A moment hierarchy for spins 1 on a polyhedron of 6 triangles, 3 quadrilaterals and 6 pentagons

All 17 sites have spin s = 1. H = Σ J Sᵢ·Sⱼ over 30 bonds:
J = 1 on the path 1–2–…–17, 1–4, 1–17, 2–8, 3–6, 5–17, 7–13, 7–16, 8–16, 9–12, 10–12, 10–14, 10–15, 11–14, 12–14
It has 1.3×10⁸ states and 6 site symmetries. Enclose its ground-state energy E₀.

Bounds are rounded outwards (lower ones down, upper ones up). Gaps and percentages come from the printed bounds.

Luttinger–Tisza. As a matrix, J + diag(μ) ⪰ 0 for μ = 2.85 on {1,3,5}, 2.59 on {2,6,17}, 2.97 on {4}, 2.25 on {7,8,16}, 2.34 on {9,13,15}, 1.93 on {10,12,14} and 1.8 on {11}. Then H + ½Σ μSᵢ² is a sum of squares, and E₀ ≥ −½Σ μ s(s+1) = −½(3×2.85×2 + 3×2.59×2 + 2.97×2 + 3×2.25×2 + 3×2.34×2 + 3×1.93×2 + 1.8×2) ≥ −40.650. With s² instead, unentangled states have ⟨H⟩ ≥ −20.325.

Or split H into solvable pieces and their symmetry images, and add up the minima. S(A) sums the spins on the sites A:
  S₂·S(1,3,8) ≥ −1×(3 + 1) = −4; likewise S₆·S(3,5,7) and S₁₇·S(1,5,16)
  S₄·S(1,3,5) ≥ −1×(3 + 1) = −4
  S₉·S(8,10,12) ≥ −1×(3 + 1) = −4; likewise S₁₃·S(7,12,14) and S₁₅·S(10,14,16)
  0.5 S(10,11,12,14)² ≥ 0
  0.5 S(7,8,16)² ≥ 0
Subtract the squares' s(s+1) terms, 3.5×2 = 7. So E₀ ≥ −3×4 − 4 − 3×4 − 7 = −35. Luttinger–Tisza's optimum would make S₄·S(1,3,5) ≈ −5.9, below its minimum.

Singlets on 2–8, 3–6, 4–5, 7–13, 9–12, 10–11, 14–15, 16–17 give E₀ ≤ −8×2 = −16.

Matrix-product states of spin 0 keeping 10, 30, 100 and 300 multiplets (6 s) certify E₀ ≤ −26.942, −27.224, −27.236 and −27.236. From below, minimize ⟨H⟩ over moments that obey ⟨O†O⟩ ≥ 0 for O in a growing span of operators, and two commutator conditions that any ground state meets. Quadratics are Sᵢ·Sⱼ, Sᵢ×Sⱼ and the symmetric traceless tensors SᵢᵃSⱼᵇ (also with i = j). Gaps are relative to the best trial energy, −27.236:
  the identity and the 17 spins, which is Luttinger–Tisza with the best μ (36 moments, <0.1 s): E₀ ≥ −40.575, gap 49%
  + quadratics on the 30 bonds (368 moments, 0.1 s): E₀ ≥ −29.166, gap 7.1%
  + quadratics on 75 pairs within distance 2 (1184 moments, 1 s): E₀ ≥ −28.797, gap 5.7%
  + quadratics on all 136 pairs (1792 moments, 4 s): E₀ ≥ −28.487, gap 4.6%
  + ⟨[H, Sᵢ·Sⱼ×Sₖ]⟩ = 0 (1792 moments, 5 s): E₀ ≥ −28.430, gap 4.4%
  + ⟨[O†, [H, O]]⟩ ≥ 0 (1792 moments, 13 s): E₀ ≥ −28.293, gap 3.9%
So −1.6643 ≤ E₀/17 ≤ −1.6021. Entanglement gains at least −20.325 + 27.236 = 6.911, and the enclosure's width, 1.057, is 15% of that.

The quadratics gain 12.088 in reaching −28.487. That bound falls to −29.493 (8% of the gain lost) without Sᵢ·Sⱼ, falls to −34.242 (48% of the gain lost) without Sᵢ×Sⱼ and falls to −28.549 (under 1% of the gain lost) without the tensors.

Uncertified mean ⟨Sᵢ·Sⱼ⟩ in the last relaxation (trial state in brackets), for 36 of the 136 pairs:
  distance 1: −1.204 (−1.173) on 6 pairs like 1–2, −1.287 (−1.280) on 3 pairs like 1–4, −1.081 (−1.121) on 3 pairs like 2–8, −0.473 (−0.296) on 3 pairs like 7–8, −1.296 (−1.272) on 3 pairs like 7–13, −1.011 (−1.014) on 6 pairs like 9–10, −0.962 (−1.042) on 3 pairs like 10–11
  distance 2: 0.897 (0.907) on 3 pairs like 1–3
  distance 3: −0.676 (−0.711) on 3 pairs like 1–6
  distance 4: 0.402 (0.487) on 3 pairs like 1–10
The pieces' gap of 29% arises as the trial state's unrounded correlations give S₂·S(1,3,8) ≈ −3.47 against −4, S₄·S(1,3,5) ≈ −3.84 against −4, S₉·S(8,10,12) ≈ −3.30 against −4, 0.5 S(10,11,12,14)² ≈ 1.8 against 0 and 0.5 S(7,8,16)² ≈ 2.1 against 0.

With ⟨H⟩ at most the trial energy, quadratics and commutators certify that in any ground state ⟨Sᵢ·Sⱼ⟩, averaged over the 3 pairs like 7–8, is in [−0.851, 0.189], which leaves its sign open. Likewise S(S+1) ≤ 8.2, so the total spin is at most 2.